Quantum Max Cut on a graph with 7 vertices and 14 edges

On 7 qubits, hᵢⱼ = (1 − SWAPᵢⱼ)/2 projects on a singlet. Bound the top eigenvalue λ of Σ hᵢⱼ over the 14 edges 1–2, 1–3, 1–7, 2–3, 2–7, 3–4, 3–5, 3–6, 3–7, 4–5, 4–7, 5–6, 5–7, 6–7.

Bounds are rounded outwards (lower ones down, upper ones up). Percentages come from the printed bounds, and the share of λ that the matching achieves is rounded down.

Any state's score bounds λ from below. A maximum cut, {1,2,4,5,6} | {3,7}, misses 1–2, 3–7, 4–5, 5–6, and scores 10/2 as a product state. Singlets on the matching 1–7, 3–6, 4–5 leave 1/4 on the other edges, and score 3 + 11/4 = 5.75.

From above, a star of d edges has Σh ≤ (d+1)/2, so the positive parts of 2⟨h⟩ − 1 form a fractional matching. Its dual, yᵢ + yⱼ ≥ 1 with y = 1/2 on every vertex, gives λ ≤ (14 + 3.5)/2 = 8.75.

Squares of Hermitian operators are nonnegative, and expand by h² = h and {hᵢⱼ, hᵢₖ} = (hᵢⱼ + hᵢₖ − hⱼₖ)/2. Images are under the 8 symmetries generated by (4 6), (3 7) and (1 2).
  (6 − 3(h₁₃ + h₂₃ + h₃₇) − 2(h₃₄ + h₃₆))² = 36 − 12(h₁₃ + h₂₃ + h₃₇) − 9(h₃₄ + h₃₆) − 4.5(h₁₂ + h₁₇ + h₂₇) − 3(h₁₄ + h₁₆ + h₂₄ + h₂₆ + h₄₇ + h₆₇) − 2h₄₆, weight 4, 2 images
  (3 − 2(h₁₂ + h₁₃ + h₂₃))² = 9 − 6(h₁₂ + h₁₃ + h₂₃), weight 5, 2 images
  (3 − 2(h₃₄ + h₃₅ + h₄₅))² = 9 − 6(h₃₄ + h₃₅ + h₄₅), weight 8, 4 images
The weighted sum is ≥ 0, with constant 2×4×36 + 2×5×9 + 4×8×9 = 666. Dropping non-edges, each coefficient of −h should reach 96:
  1–2: 2×4×4.5 + 2×5×6 = 96
  1–3, 1–7, 2–3, 2–7: 4×12 + 4×4.5 + 5×6 = 96
  3–4, 3–6, 4–7, 6–7: 4×9 + 4×3 + 8×6 = 96
  3–5, 5–7: 2×8×6 = 96
  3–7: 2×4×12 = 96
  4–5, 5–6: 2×8×6 = 96
So λ ≤ 666/96 = 6.9375.

Diagonalization certifies 6.49999 ≤ λ ≤ 6.50001. Measured from the lower end, the stars are 35% off and these squares 6.7%. At level k of a hierarchy, a semidefinite program finds the best sum of squares of degree-k polynomials in Paulis or swaps:
  Pauli level 1 (9 moments): λ ≤ 8.3751, 29% off
  swap level 1 (36 moments): λ ≤ 6.5647, 1.0% off
  Pauli level 2 (36 moments): λ ≤ 6.5052, 0.080% off
  swap level 2 (59 moments, 0.3 s): λ ≤ 6.50001, <0.001% off

Uncertified ⟨h⟩ at swap level 1 (in brackets, the top eigenstate), for one edge of each symmetry class: 0.24 (0.00) on 1–2, 0.60 (0.67) on 1–3, 0.54 (0.53) on 3–4, 0.15 (0.11) on 3–5, 0.003 (0.00) on 3–7, 0.73 (0.75) on 4–5. The relaxation puts 7.608 on the 21 pairs within {1…7}, where a total spin ≥ 1/2 allows (7 − 1)(7 + 3)/8 = 7.5. That constraint alone gives 6.5473, closing 27% of the gap.

Total spin 7/2 scores 0. For each lower total spin S, the top eigenvalue, and its bound from swap level 1 with ⟨hS²⟩ = S(S+1)⟨h⟩ imposed:
  S = 5/2, irrep [6,1], dimension 7 − 1 = 6: 3.5; bound 3.501
  S = 3/2, irrep [5,2], dimension 21 − 7 = 14: 6; bound 6.001
  S = 1/2, irrep [4,3], dimension 35 − 21 = 14: 6.5; bound 6.501
Only S = 1/2 has a bound reaching λ.

By the printed squares alone, the matching achieves 5.75/6.9375 ≥ 82.8% of λ.